Temple and Schur bounds for Fe₄ as a three-armed star

All 4 sites are Fe³⁺ (s = 5/2). H = Σ J Sᵢ·Sⱼ over 3 bonds (model values, cm⁻¹):
J = 50 on 1–4
J = 45 on 1–3
J = 40 on 1–2
Bound E(S), the lowest energy of total spin S, and find the ground state's spin.

Bounds are rounded outwards (lower ones down, upper ones up), and the squared elements w and the terms of Schur's sum are rounded up. Errors and differences come from the printed numbers.

With S(…) summing spins, H is H₀ = 45 S₁·S(2,3,4) plus V = −5 S₁·S₂ + 5 S₁·S₄. If S(2,4) and S(2,3,4) have spins a and b, H₀ has Kambe's levels ε = −22.5 b(b+1) + 22.5 S(S+1) − 196.875. Piece by piece,
  −5 S₁·S₂ ≥ −5×(5/2)×(5/2) = −31.25
  5 S₁·S₄ ≥ −5×(5/2)×(5/2 + 1) = −43.75
So V ≥ −31.25 − 43.75 = −75.

By Weyl, a sector's nth level is at least its nth ε − 75; ρ is this bound for n = 2. Its first Kambe state has ⟨H⟩ = η ≥ E, where each bond of V adds J × projection factors × the dot product of the groups it joins. V's squared elements w to other states follow from 6j symbols, and only nonzero ones are listed. Temple gives E ≥ η − Σw/(ρ − η) if η < ρ. The Schur complement gives E ≥ L if L < ρ and Σ w/(ε − 75 − L) ≤ η − L.

S = 5, 21 multiplets: (a, b) = (5, 15/2) at ε = −956.25, (4, 13/2) at −618.75, (5, 13/2) at −618.75, (3, 11/2) at −326.25, …
  η = −956.25 − 5×(1/3)×(−85/4) + 5×(1/3)×(−85/4) = −956.25, and ρ = −693.75.
  To (4, 13/2) at −618.75: w = (−5 − 5)²×50/21 < 238.1
  Temple: E ≥ −956.25 − 238.1/262.5 ≥ −957.158.
  Schur: L = −957.154 works, as 238.1/263.404 ≤ 0.904 ≤ 0.904.

S = 4, 24 multiplets: (a, b) = (4, 13/2) at ε = −843.75, (5, 13/2) at −843.75, (3, 11/2) at −551.25, (4, 11/2) at −551.25, …
  η = −843.75 − 5×(4/13)×(−75/4) + 5×(4/13)×(−75/4) = −843.75. The lowest ε is degenerate, so Weyl's E ≥ −918.75 stands.

Diagonalization certifies −956.95679 ≤ E(5) ≤ −956.95678. Errors from that upper end, relative to η − E ≈ −956.25 + 956.95678 = 0.70678, with Schur and Ritz keeping the lowest Kambe states exactly:
  Weyl: ≥ −1031.25 (10512%)
  Temple: ≥ −957.158 (28%)
  1 state: ≥ −957.154 (28%), ≤ −956.25 (100%)
  3 states: ≥ −956.95713 (0.050%), ≤ −956.9542 (0.37%)
  6 states: ≥ −956.95679 (<0.01%), ≤ −956.95677 (<0.01%)

For other spins Weyl gives E(3) ≥ −806.25 from (3, 11/2), E(6) ≥ −761.25 from (5, 15/2), E(2) ≥ −693.75 from (2, 9/2), and no less for the rest. So S = 5 is lowest, by between −918.75 + 956.95678 = 38.20678 and −843.75 + 956.95679 = 113.20679 cm⁻¹.